Density-matrix conditions for an acyclic C₁₂H₁₄ anion in the Hubbard model

The neutral parent is C₁₂H₁₄, with the SMILES [CH2]C(=C)C=C(C([CH2])=C)C(=C)C=C. Its 12 carbons, numbered in that order, have one π orbital each, and the 11 bonds are 1–2–3, 4–5–6–7, 9–10, 11–12, 2–4, 5–9, 6–8 and 9–11. The Hamiltonian is H = −t Σ hᵢⱼ + U Σ nᵢ↑nᵢ↓, where hᵢⱼ = Σσ (c†ᵢσ cⱼσ + h.c.) hops along a bond. Here t = 1 and U = 4, so energies are in units of t.

We bound E₀, the lowest energy of this finite lattice model with 13 π electrons and any spin, by minimizing ⟨H⟩ under conditions that every two-electron density matrix obeys. The dual solutions are verified in interval arithmetic.

Bounds are rounded outwards (lower ones down, upper ones up). Gaps, gains and their percentages come from the printed numbers.

The Hückel levels are ±2.234, ±1.701, ±1.517, ±0.788, ±0.440 and 0 (twice), so 13 free electrons leave an open shell, with three in the two orbitals at 0. The best determinant found, with Sᶻ = 3/2, gives E₀ ≤ −1.935 and a Lanczos vector of spin 3/2 over 731,808 determinants gives E₀ ≤ −3.198, a correlation energy of 1.263.

Averaged over spin rotations and the four permutations of the atoms that preserve H, the one- and two-electron density matrices have 2967 distinct entries, which fix ⟨H⟩ and are tied by ⟨Σnᵢ⟩ = 13 and ⟨c†c(Σnᵢ − 13)⟩ = 0. Condition D asks for ⟨A†A⟩ ≥ 0 for every combination A of products cc, which gives blocks of 78 singlet and 66 triplet pairs. Alone, it lets all 78 electron pairs take the ground state of two electrons with the one-body terms divided by 12. That energy is at least −0.3345 for a singlet and −0.3280 for a triplet, so E₀ ≥ 78×(−0.3345) = −26.0910. This puts 10.62 electrons in one orbital.

Q does the same for c†c†, and G for c†c less a constant, with 144 charge and 144 spin operators. T1 and T2 ask for ⟨A†A + AA†⟩ ≥ 0 with A made of ccc or of c†cc, in which three-electron terms cancel. Here their terms lie on at most two atoms or on one of the 14 connected triples. Symmetry splits the blocks further.

conditions | largest block | seconds | E₀ ≥ | gap/correlation energy
DQ | 57 | 8.5 | −6.358 | 250%
DG | 102 | 23 | −4.426 | 97%
DQG | 102 | 26 | −3.915 | 57%
DQG + T1 | 114 | 30 | −3.698 | 40%
DQG + T2 terms within a bond | 102 | 27 | −3.915 | 57%
DQG + T2 terms on any two atoms | 286 | 37 | −3.711 | 41%
DQG + T1 + T2 | 352 | 57 | −3.518 | 25%

The optima found violate the missing conditions by these lowest eigenvalues, for A with a unit vector of coefficients over distinct products of spin orbitals.

optimum | Q (singlet, triplet) | G (charge, spin) | T1 (spin ½, 3/2) | T2 (spin ½, 3/2)
D | −5.1, −5.1 | −21, −58 | −4.2, −3.2 | −30, −29
DQ | imposed | −0.60, −0.59 | −0.098, −0.060 | −0.67, −0.62
DG | −0.14, −0.038 | imposed | −0.093, −0.021 | −0.11, −0.047
DQG | imposed | imposed | −0.047, −0.022 | −0.051, −0.032
DQG + T1 | imposed | imposed | imposed | −0.039, −0.026

A most violated T2 operator at the DQG optimum has 1%, 72% and 27% of its weight on one, two and three atoms. Of the 0.397 that T1 and T2 gain together, T1 alone brings 55% and T2 within bonds 0%. Taking one block out of DQG lowers its unrounded bound by 0.437 for Q's singlets, 0.398 for G's spin block, 0.179 for D's singlets, 0.096 for G's charge block and 0.008 for Q's triplets, and by under 0.001 for D's triplets. Some of the uncertified optimal moments compare with the symmetry-averaged trial state's as follows.

moment | DQ | DQG | all five | trial state
⟨n₁⟩ | 1.094 | 1.076 | 1.068 | 1.049
⟨n₂⟩ | 1.094 | 1.093 | 1.088 | 1.088
⟨n₄⟩ | 1.085 | 1.108 | 1.129 | 1.177
⟨n₅⟩ | 1.086 | 1.115 | 1.142 | 1.202
⟨n₆⟩ | 1.095 | 1.091 | 1.083 | 1.076
⟨n₁↑n₁↓⟩ | 0.104 | 0.104 | 0.105 | 0.089
⟨n₂↑n₂↓⟩ | 0.125 | 0.175 | 0.188 | 0.191
⟨n₄↑n₄↓⟩ | 0.107 | 0.157 | 0.190 | 0.239
⟨n₅↑n₅↓⟩ | 0.114 | 0.182 | 0.223 | 0.281
⟨n₆↑n₆↓⟩ | 0.125 | 0.171 | 0.181 | 0.180
⟨h₁₂⟩ | 1.098 | 0.954 | 0.951 | 0.918
⟨h₂₄⟩ | 0.760 | 0.867 | 0.901 | 0.917
⟨h₄₅⟩ | 1.241 | 0.987 | 1.026 | 1.004
⟨h₅₆⟩ | 0.657 | 0.788 | 0.826 | 0.784
⟨h₅₉⟩ | 0.752 | 0.826 | 0.861 | 0.843
⟨S₁·S₂⟩ | −0.762 | −0.314 | −0.280 | −0.265
⟨S₂·S₄⟩ | −0.328 | −0.208 | −0.194 | −0.185
⟨S₄·S₅⟩ | −0.883 | −0.259 | −0.248 | −0.180
⟨S₅·S₆⟩ | −0.240 | −0.152 | −0.152 | −0.113
natural occupation 6 | 1.286 | 1.152 | 1.108 | 1.028
natural occupation 7 | 1.274 | 1.144 | 1.104 | 1.000
natural occupation 8 | 0.555 | 0.846 | 0.916 | 1.000

As U varies, the first three rungs give these lower bounds.

U | best determinant | trial spin | E₀ ≤ | DQ | DG | DQG | last gap/correlation energy
−4 | −29.920 | 1/2 | −31.198 | −224.864 | −32.657 | −32.532 | 104%
1 | −9.890 | 1/2 | −10.119 | −10.872 | −10.332 | −10.208 | 39%
2 | −6.738 | 1/2 | −7.373 | −9.130 | −7.943 | −7.693 | 50%
4 | −1.935 | 3/2 | −3.198 | −6.358 | −4.426 | −3.915 | 57%
8 | 4.252 | 3/2 | 2.874 | −1.675 | 0.186 | 1.557 | 96%
16 | 13.251 | 3/2 | 12.250 | 6.821 | 6.345 | 10.400 | 185%